Anisotropic two-photon Rabi model: bounds on ⟨σz⟩

A doublet (σz = ±1, σ₊ = σ₋† = |↑⟩⟨↓|) couples to an untruncated oscillator a. In units of a's quantum,
H = a†a + 0.1σz + 0.3(a²σ₊ + a†²σ₋) + 0.6(a†²σ₊ + a²σ₋).
Enclose ⟨σz⟩ in the lowest of the states that H connects to |0,↓⟩ (no quanta).

Bounds are rounded outwards (lower ones down, upper ones up), and pivots are rounded down. Widths come from the printed numbers.

a²σ₊ annihilates |0,↓⟩, and a†²σ₊ and a†²σ₋ alternately generate |0,↓⟩, |2,↑⟩, |4,↓⟩, |6,↑⟩, |8,↓⟩, …. In this chain d(n) = ⟨n|H|n⟩ and β(n) = ⟨n−1|H|n⟩², counting sites from 0.
|4j,↓⟩: d(2j) = 4j − 0.1, β(2j) = 0.09(4j)(4j−1).
|4j+2,↑⟩: d(2j+1) = (4j+2) + 0.1 = 4j + 2.1, β(2j+1) = 0.36(4j+2)(4j+1).
Thus d = −0.1, 2.1, 3.9, 6.1, 7.9, 10.1, 11.9, 14.1, … and β = 0, 0.72, 1.08, 10.8, 5.04, 32.4, 11.88, 65.52, ….

The lowest state is a trial state for H + εσz, whose lowest level therefore obeys E(ε) ≤ E(0) + ε⟨σz⟩. So E(0) is needed from above, and E(±ε) from below. The state ψ = (500, −203, 89, −53, 25, −16, 7, −4) has Σψ² = 302885 and Σdψ² = −25000 + 86538.9 + 30891.9 + 17134.9 + 4937.5 + 2585.6 + 583.1 + 225.6 = 117897.5, and the links subtract 2(101500√0.72 + 18067√1.08 + 4717√10.8 + 1325√5.04 + 400√32.4 + 112√11.88 + 28√65.52) ≥ 252534, so ⟨H⟩ ≤ (117897.5 − 252534)/302885 ≤ −0.4445. Its own value of σz, (−250000 + 41209 − 7921 + 2809 − 625 + 256 − 49 + 16)/302885 ≈ −0.708, is no bound.

For ε = 0.05, d(2j) = 4j − 0.15 and d(2j+1) = 4j + 2.15. For any weight q > 0, a link can lower the energy by at most qψ(n)² + (β/q)ψ(n−1)², by a completed square. So H ≥ diag R, with R(n) = d(n) − q(n) − β(n+1)/q(n+1) and q(0) = 0. The weights q(2j) = 0.5(4j) and q(2j+1) = 0.8(4j+2) give
R(2j) = 4j − 0.15 − 0.5(4j) − 0.45(4j+1) = 0.2j − 0.6,
R(2j+1) = 4j + 2.15 − 0.8(4j+2) − 0.18(4j+3) = 0.08j + 0.01.
Beyond site 7, R(n) ≥ R(8) = 0.2 ≥ x = −0.4807, so there the pivots of H − x, eliminated inwards by p(n) = d(n) − x − β(n+1)/p(n+1), are at least q(n). From q(8) = 8, rounding down:
p(7): 14.6307 − 21.6/8 → 11.9307
p(6): 12.3307 − 65.52/11.9307 → 6.8389
p(5): 10.6307 − 11.88/6.8389 → 8.8935
p(4): 8.3307 − 32.4/8.8935 → 4.6875
p(3): 6.6307 − 5.04/4.6875 → 5.5555
p(2): 4.3307 − 10.8/5.5555 → 2.3866
p(1): 2.6307 − 1.08/2.3866 → 2.1781
p(0): 0.3307 − 0.72/2.1781 → 0.0001
All are positive, so E(0.05) ≥ −0.4807.

For ε = −0.05, d(2j) = 4j − 0.05 and d(2j+1) = 4j + 2.05. The same q gives R(2j) = 0.2j − 0.5 and R(2j+1) = 0.08j − 0.09. Beyond site 7, R(n) ≥ R(9) = 0.23 ≥ x = −0.4101, and from q(8) = 8:
p(7): 14.4601 − 21.6/8 → 11.7601
p(6): 12.3601 − 65.52/11.7601 → 6.7887
p(5): 10.4601 − 11.88/6.7887 → 8.7101
p(4): 8.3601 − 32.4/8.7101 → 4.6402
p(3): 6.4601 − 5.04/4.6402 → 5.3739
p(2): 4.3601 − 10.8/5.3739 → 2.3503
p(1): 2.4601 − 1.08/2.3503 → 2.0005
p(0): 0.3601 − 0.72/2.0005 → 0.0001
So E(−0.05) ≥ −0.4101.

Hence ⟨σz⟩ ≥ (−0.4807 + 0.4445)/0.05 = −0.724 and ⟨σz⟩ ≤ (−0.4445 + 0.4101)/0.05 = −0.688. With more digits in the energies:
last site kept | ε | lower | upper | width/range of σz
3 | ±0.1 | −0.82 | −0.58 | 0.12
3 | ±0.01 | −1.64 | 0.23 | 0.94
3 | ±0.001 | −10.1 | 8.6 | 9.4
7 | ±0.1 | −0.729 | −0.682 | 0.024
7 | ±0.01 | −0.729 | −0.684 | 0.023
7 | ±0.001 | −0.91 | −0.50 | 0.21
20 | ±0.1 | −0.727 | −0.684 | 0.022
20 | ±0.01 | −0.7090 | −0.7047 | 0.0022
20 | ±0.001 | −0.70708 | −0.70664 | 2.2e-4

The curvature −E″(0) ≈ 0.43 adds about 0.43|ε| to the width at small ε, while errors in the energies are divided by |ε|. From the row with last site 20 and ε = ±0.001, −0.70708 ≤ ⟨σz⟩ ≤ −0.70664.